22 strictly correlated electrons in a dome-shaped cloud

In continuous three-dimensional space, 22 electrons have a density ρ ∝ (1 − r²/4)² for r < 2. Pairs at distance d repel with w = 1/d. V is the least mean repulsion of any plan, a joint distribution of the 22 positions with density ρ.

Bounds on V are rounded outwards (lower ones down, upper ones up), and percentages come from the printed numbers unless stated otherwise. Each ⟨1/r⟩_k is rounded up.

A simple plan puts electron k in the k-th concentric shell of unit charge, in a random direction. By Newton's theorem it sees the inner ones as central charges, so V ≤ Σ(k − 1)⟨1/r⟩_k ≤ 1·1.97 + 2·1.63 + 3·1.44 + 4·1.31 + 5·1.21 + 6·1.14 + 7·1.07 + 8·1.02 + 9·0.965 + 10·0.923 + 11·0.884 + 12·0.849 + 13·0.817 + 14·0.786 + 15·0.757 + 16·0.729 + 17·0.701 + 18·0.673 + 19·0.644 + 20·0.611 + 21·0.565 ≤ 187.

Upper bounds. The mean number N(r) within r is 1, 2, … at r = 0.445, 0.568, 0.658, 0.732, 0.797, 0.856, 0.911, 0.963, 1.01, 1.06, 1.11, 1.15, 1.20, 1.25, 1.30, 1.35, 1.40, 1.46, 1.52, 1.59, 1.69. Cut ρ into 2200 thin shells of equal weight, deal them into 100 equally likely configurations, optimize each one's angles and rotate it at random. Placing electrons at N(r) = t, 1 + t, 2 + t, … for 0 < t < 1 gives V ≤ 164.877, the zigzag t, 2 − t, 2 + t, 4 − t, 4 + t, … gives 164.790, and annealing the deal gives 164.743 (16 s).

Lower bounds. Suppose w ≥ g = u(r) + u(r′) + Σ_{l≤L} K_l(r, r′) P_l(cos θ) at all radii and mutual angles θ, where each kernel K_l is positive semidefinite. Summed over all pairs and self-pairs, its term is a sum of squared multipole moments, which average at least those of ρ (zero for l > 0). So V ≥ 21∫ρu + ½∬ρρK₀ − ½Σ∫ρK_l(r, r). A semidefinite program finds g in 22 radial splines, and interval arithmetic checks it everywhere, lowering it slightly where needed. Gaps to the best plan are relative to its repulsion:
L | unknowns | V ≥ | gap | time | g at r = r′ = 1.1
0 | 253 | 112.631 | 32% | 6 s | 0.455
1 | 506 | 149.914 | 9.0% | 8 s | 0.643 + 0.305 cos θ
2 | 759 | 158.632 | 3.7% | 9 s | 0.703 + 0.391 cos θ + 0.143 P₂
3 | 1012 | 162.948 | 1.1% | 12 s | 0.746 + 0.473 cos θ + 0.242 P₂ + 0.100 P₃
4 | 1265 | 164.189 | 0.34% | 13 s | 0.767 + 0.514 cos θ + 0.300 P₂ + 0.148 P₃ + 0.049 P₄
6 | 1771 | 164.596 | 0.089% | 23 s | 0.784 + 0.548 cos θ + 0.347 P₂ + 0.194 P₃ + 0.090 P₄ + 0.031 P₅ + 0.005 P₆
8 | 2277 | no gain | 0.089% | 37 s | 0.784 + 0.548 cos θ + 0.347 P₂ + 0.194 P₃ + 0.090 P₄ + 0.031 P₅ + 0.005 P₆
Terms of g under 0.0005 in size are left out.

So 164.596 ≤ V ≤ 164.743. What follows is uncertified. In the best plan, multipole fluctuations account for 2% of the unrounded gap (l = 1), 5% (l = 2), 6% (l = 3), 7% (l = 4), 4% (l = 5) and 8% (l = 6). The rest is any other l, w − g on the plan's pairs, and discretization.

The bound's derivative approximates the Kantorovich potential v = δV/δρ; a trap −v would balance the repulsion. The last three columns are averages over the best plan, for an electron at r and for the count within r:
r | N(r) | ρ | v − v(1.8) | r² × outward force | distance to nearest neighbour | count's variance
0.26 | 0.21 | 2.8 | 9.72 | 0.20 | 0.77 | 0.2
0.37 | 0.58 | 2.7 | 9.35 | 0.54 | 0.79 | 0.2
0.65 | 2.90 | 2.3 | 7.91 | 2.67 | 0.79 | 1.0
0.81 | 5.21 | 2.0 | 6.83 | 4.72 | 0.82 | 0.5
0.94 | 7.55 | 1.7 | 5.87 | 6.74 | 0.82 | 1.1
1.1 | 10.83 | 1.4 | 4.65 | 9.30 | 0.85 | 0.6
1.2 | 12.96 | 1.2 | 3.88 | 10.86 | 0.89 | 1.0
1.3 | 15.05 | 0.96 | 3.14 | 12.26 | 0.95 | 3.0
1.4 | 17.00 | 0.75 | 2.43 | 13.52 | 0.96 | 1.3
1.5 | 18.70 | 0.55 | 1.76 | 14.60 | 1.0 | 1.2
1.7 | 21.09 | 0.22 | 0.546 | 16.29 | 1.1 | 0.8
1.8 | 21.69 | 0.10 | 0 | 17.01 | 1.1 | 0.2

How closely the rounded series for g follow w at r = r′ = 1.1:
θ | w | L = 1 | L = 2 | L = 4 | L = 8
15° | 3.482 | 0.938 | 1.209 | 1.686 | 1.862
30° | 1.756 | 0.907 | 1.131 | 1.449 | 1.532
45° | 1.188 | 0.859 | 1.015 | 1.159 | 1.175
60° | 0.909 | 0.796 | 0.881 | 0.908 | 0.908
75° | 0.747 | 0.722 | 0.747 | 0.736 | 0.744
90° | 0.643 | 0.643 | 0.632 | 0.635 | 0.643
105° | 0.573 | 0.564 | 0.545 | 0.572 | 0.573
120° | 0.525 | 0.491 | 0.490 | 0.523 | 0.524
150° | 0.471 | 0.379 | 0.454 | 0.462 | 0.470
180° | 0.455 | 0.338 | 0.455 | 0.454 | 0.453

Each program's dual is a relaxed pair distribution. In any plan 22 + 2⟨Σ_{i<j} P_l(cos θ)⟩ is a mean square, but these distributions need to keep it nonnegative only for l ≤ L:
l | L = 1 | L = 2 | L = 4 | L = 8 | plan
1 | 0.2 | 0.03 | 0.1 | 0.1 | 0.1
2 | −205 | 1.4 | 0.2 | 0.2 | 0.2
3 | 53 | −208 | 3 | 1.3 | 2.4
4 | 187 | 177 | 5 | 8 | 6
5 | −16 | 16 | −83 | 1.8 | 2.2
6 | −108 | 154 | 140 | 1.9 | 5